Nucleation of superconductivity in a film in a stepped magnetic field

The linearized Ginzburg–Landau operator H = −∂²/∂x² + (−i∂/∂y − A(x))² + V(x) acts in the continuum strip, with ∂ψ/∂x = ½ψ at x = 0 and ∂ψ/∂x = 0 at x = 3. The field B = A′ is 0 for 0 < x < 1 and 0.5 for 1 < x < 3, and A(0) = 0. V is −0.5 for 1 < x < 3, and otherwise 0. Enclose E, the bottom of the spectrum.

Bounds are rounded outwards (lower ones down, upper ones up), and the least values of G and the parabolas' minima are rounded down. Gaps come from the printed numbers.

Here A = 0 and ½x − 0.5 in turn. For ψ = e^(iky)f(x), the potential for f is (A − k)² + V, with lowest level E(k).

From above, take f = 7 + 6x − x² on 0 < x < 3.
x | ∫f² | ∫f′² | ∫Af² | ∫A²f²
0 to 1 | 1433/15 | 76/3 | 0 | 0
1 to 3 | 6496/15 | 32/3 | 3536/15 | 17056/105
The best k is ⟨A⟩ ≈ 0.4460, with energy 0.0681 + 0.3073 − 0.1989 − 0.3633 (the last from V and the boundary), so E ≤ −0.186.

At k = 0.5, for any continuous F, expanding ∫(f′ + Ff)² ≥ 0 bounds E(k) by the least of G = F′ − F² + (A − 0.5)² + V.
x | F | G | least
0 to 0.25 | −0.5 − 0.16x | −0.16 − 0.16x − 0.0256x² | −0.202
0.25 to 0.5 | −0.5 − 0.16x | −0.16 − 0.16x − 0.0256x² | −0.247
0.5 to 0.75 | −0.52 − 0.12x | −0.1404 − 0.1248x − 0.0144x² | −0.243
0.75 to 1 | −0.55 − 0.08x | −0.1325 − 0.088x − 0.0064x² | −0.227
1 to 1.25 | −1.03 + 0.4x | −0.1609 − 0.176x + 0.09x² | −0.247
1.25 to 1.5 | −1.03 + 0.4x | −0.1609 − 0.176x + 0.09x² | −0.241
1.5 to 1.75 | −1.03 + 0.4x | −0.1609 − 0.176x + 0.09x² | −0.223
1.75 to 2 | −0.96 + 0.36x | −0.0616 − 0.3088x + 0.1204x² | −0.234
2 to 2.25 | −0.88 + 0.32x | 0.0456 − 0.4368x + 0.1476x² | −0.238
2.25 to 2.5 | −0.79 + 0.28x | 0.1559 − 0.5576x + 0.1716x² | −0.230
2.5 to 2.75 | −0.59 + 0.2x | 0.3519 − 0.764x + 0.21x² | −0.246
2.75 to 3 | −0.37 + 0.12x | 0.4831 − 0.9112x + 0.2356x² | −0.241
The boundary terms have the right sign, as F(0) = −0.5 ≥ −0.5 and F(3) = −0.01 ≤ 0, so E(0.5) ≥ −0.247, against an uncertified estimate of −0.204.

A ranges from 0 to 1, and beyond those k the potential only rises. In between, E(k) − k² is a minimum of functions linear in k, so it's concave and lies above its chords. Fine step potentials bound E(k) at each node:
k | E(k) ≥ | parabola below E back to the last node (rounded) | its minimum
0 | −0.015 | – | –
0.4 | −0.197 | k² − 0.8550k − 0.0150 | −0.197 at 0.4
0.5 | −0.205 | k² − 0.9800k + 0.0350 | −0.206 at 0.49
0.6 | −0.198 | k² − 1.0300k + 0.0600 | −0.206 at 0.52
1 | −0.010 | k² − 1.1300k + 0.1200 | −0.198 at 0.6
The weakest stretch, 0.5 to 0.6, gives E ≥ −0.206.

Finite elements at k = 0.505 give E ≤ −0.204417. Adding nodes where the bound is weakest, with each E(k) bounded to five places:
nodes | weakest k | lower | gap/max abs(B) | seconds
2 | 0.50 | −0.262 | 0.12 | 0.06
4 | 0.56 | −0.2075 | 0.0062 | 0.1
7 | 0.51 | −0.204456 | 7.8e-5 | 0.2
With 7 nodes, the parabolas stay above the unrounded upper bound outside [0.48, 0.52], so any minimizing k lies there.

At k = 0.505, ⟨x⟩ ≈ 1.96, ⟨(A − k)²⟩ ≈ 0.0990 and E″ ≈ 1.5, and the regions hold 0.1190 and 0.8810 of the state (uncertified). The commutator bound H ≥ B + V ≥ 0 is false here, as it omits a boundary term.